Consistent marginals for the spin-1 XX chain with rhombic anisotropy

Each site n ∈ ℤ has a spin Sₙ of length 1 (ħ = 1), and

H = Σₙ [SˣₙSˣₙ₊₁ + SʸₙSʸₙ₊₁ − [(Sˣₙ)² − (Sʸₙ)²]].

Bound the ground-state energy per site, e, by requiring a cluster's density matrix to look translation invariant.

Gaps and percentages come from the printed, rounded numbers, unless stated otherwise.

On S₁S₂S₃, sharing each term equally among its copies gives

K = (1/2) (Sˣ₁Sˣ₂ + Sʸ₁Sʸ₂ + Sˣ₂Sˣ₃ + Sʸ₂Sʸ₃) − (1/3) [(Sˣ₁)² − (Sʸ₁)² + (Sˣ₂)² − (Sʸ₂)² + (Sˣ₃)² − (Sʸ₃)²],

whose translates add up to H. The sectors of K begin at −1.6338 for even parity of the number of steps down from all spins up and −1.585 for odd. The lowest is a root of 108λ⁴ + 144λ³ − 111λ² − 88λ + 11. So e ≥ −1.6338 (bounds are verified and rounded outwards). Averaged over translations, the true state has the same reduced density matrix (marginal) on S₁S₂ and S₂S₃, and minimizing ⟨K⟩ under that condition raises the bound to −1.6067. To see what matters, each row below requires one more operator to have the same mean on all its copies in the cluster. Each was picked for its gain and simplicity, from up to 13 tried at that step.

operator | copies' means in the previous optimal density matrix | e ≥ | part of the full gain so far
(Sˣₙ)² − (Sʸₙ)² | 0.67, 0.57, 0.67 | −1.6155 | 68%
(Sᶻₙ)² | 0.641, 0.657, 0.641 | −1.6069 | 99%

The multipliers of these conditions add terms that cancel between translates. Rounded, they give the certificate

K′ = 0.5 (Sˣ₁Sˣ₂ + Sʸ₁Sʸ₂) + 0.5 (Sˣ₂Sˣ₃ + Sʸ₂Sʸ₃) + 0.1 [(Sˣ₁)² − (Sʸ₁)²] − 1.2 [(Sˣ₂)² − (Sʸ₂)²] + 0.1 [(Sˣ₃)² − (Sʸ₃)²] − 0.3 (Sᶻ₁)² + 0.6 (Sᶻ₂)² − 0.3 (Sᶻ₃)².

The sectors of K′ begin at −1.607802 for even parity and −1.586 for odd. The lowest is a root of 500λ⁴ + 300λ³ − 1245λ² − 492λ + 333. So e ≥ −1.6079. The last row's −1.6069 uses the multipliers before rounding, and the full −1.6067 uses all the conditions, in separate certificates.

On S₁…S₄, equal shares give −1.6147, and equal marginals on S₁S₂S₃ and S₂S₃S₄ give −1.5960.

operator | copies' means in the previous optimal density matrix | e ≥ | part of the full gain so far | lost if only this row is dropped (from unrounded values)
(Sˣₙ)² − (Sʸₙ)² | 0.67, 0.58, 0.58, 0.67 | −1.6050 | 52% | 49%
SˣₙSˣₙ₊₁ | −0.931, −0.896, −0.931 | −1.5991 | 83% | 18%
(Sᶻₙ)²(Sᶻₙ₊₁)² | 0.425, 0.443, 0.425 | −1.5975 | 92% | 13%
SˣₙSˣₙ₊₁ + SʸₙSʸₙ₊₁ | −0.993, −0.970, −0.993 | −1.5960 | 100% | 8%

Rounded, the multipliers of these conditions give

K″ = 0.25 (Sˣ₁Sˣ₂ + Sʸ₁Sʸ₂) + 0.5 (Sˣ₂Sˣ₃ + Sʸ₂Sʸ₃) + 0.25 (Sˣ₃Sˣ₄ + Sʸ₃Sʸ₄) − 0.5 [(Sˣ₂)² − (Sʸ₂)²] − 0.5 [(Sˣ₃)² − (Sʸ₃)²] − 0.15 Sˣ₁Sˣ₂ + 0.3 Sˣ₂Sˣ₃ − 0.15 Sˣ₃Sˣ₄ − 0.1 (Sᶻ₁)²(Sᶻ₂)² + 0.2 (Sᶻ₂)²(Sᶻ₃)² − 0.1 (Sᶻ₃)²(Sᶻ₄)².

The sectors of K″ begin at −1.5972 for even parity and −1.585 for odd. So e ≥ −1.5972. The last row's −1.5960 uses the multipliers before rounding, in a separate certificate.

Matrix-product states of bond dimension χ give e ≤ −1.5872 (χ = 2) and −1.5891 (χ = 4 to 32). The best product state found has −1.5625, so the correlation energy is about 0.0266. The table's three lower bounds impose no condition, equal means for the terms of H, and equal marginals. The gap from the third to −1.5891 is given relative to the correlation energy.

cluster | states | no condition | terms of H | marginals | gap | time
S₁S₂ | 9 | −1.733 | −1.733 | −1.733 | 541% | 0.01 s
S₁S₂S₃ | 27 | −1.6338 | −1.6155 | −1.6067 | 66% | 0.02 s
S₁…S₄ | 81 | −1.6147 | −1.600 | −1.5960 | 26% | 0.04 s
S₁…S₅ | 243 | −1.6068 | −1.5942 | −1.5913 | 8.3% | 1 s

Hence −1.5913 ≤ e ≤ −1.5891. The lower bound comes from the marginals on S₁…S₅, by a separate certificate that is not printed. On S₁…S₅, operators outside H close 57% of the gap left at −1.5942.

uncertified mean | optimum on 3 spins | on 5 | trial state
SˣₙSˣₙ₊₁ + SʸₙSʸₙ₊₁ | −0.972 | −0.985 | −0.990
(Sˣₙ)² − (Sʸₙ)² | 0.635 | 0.607 | 0.599
(Sᶻₙ)² | 0.655 | 0.625 | 0.617

The optimum has entropy 0.05 bits on S₁S₂S₃ but 1.01 on S₁S₂, a drop that no translation-invariant state can have. On S₁…S₅ the drop is 0.99 bits.

With coefficient g on O = (Sˣₙ)² − (Sʸₙ)², equal marginals within S₁…S₄ and freshly optimized trial states with χ ≤ 16 give:

g | e ≥ | e ≤ | product state | gap | ⟨O⟩ at the optimum | in the trial state
−0.25 | −1.219 | −1.198 | −1.129 | 30% | 0.330 | 0.418
−0.5 | −1.3213 | −1.3136 | −1.2656 | 16% | 0.475 | 0.497
−1 | −1.5960 | −1.5891 | −1.5625 | 26% | 0.612 | 0.599
−1.5 | −1.930 | −1.910 | −1.891 | 105% | 0.721 | 0.688
−2 | −2.316 | −2.280 | −2.250 | 120% | 0.816 | 0.804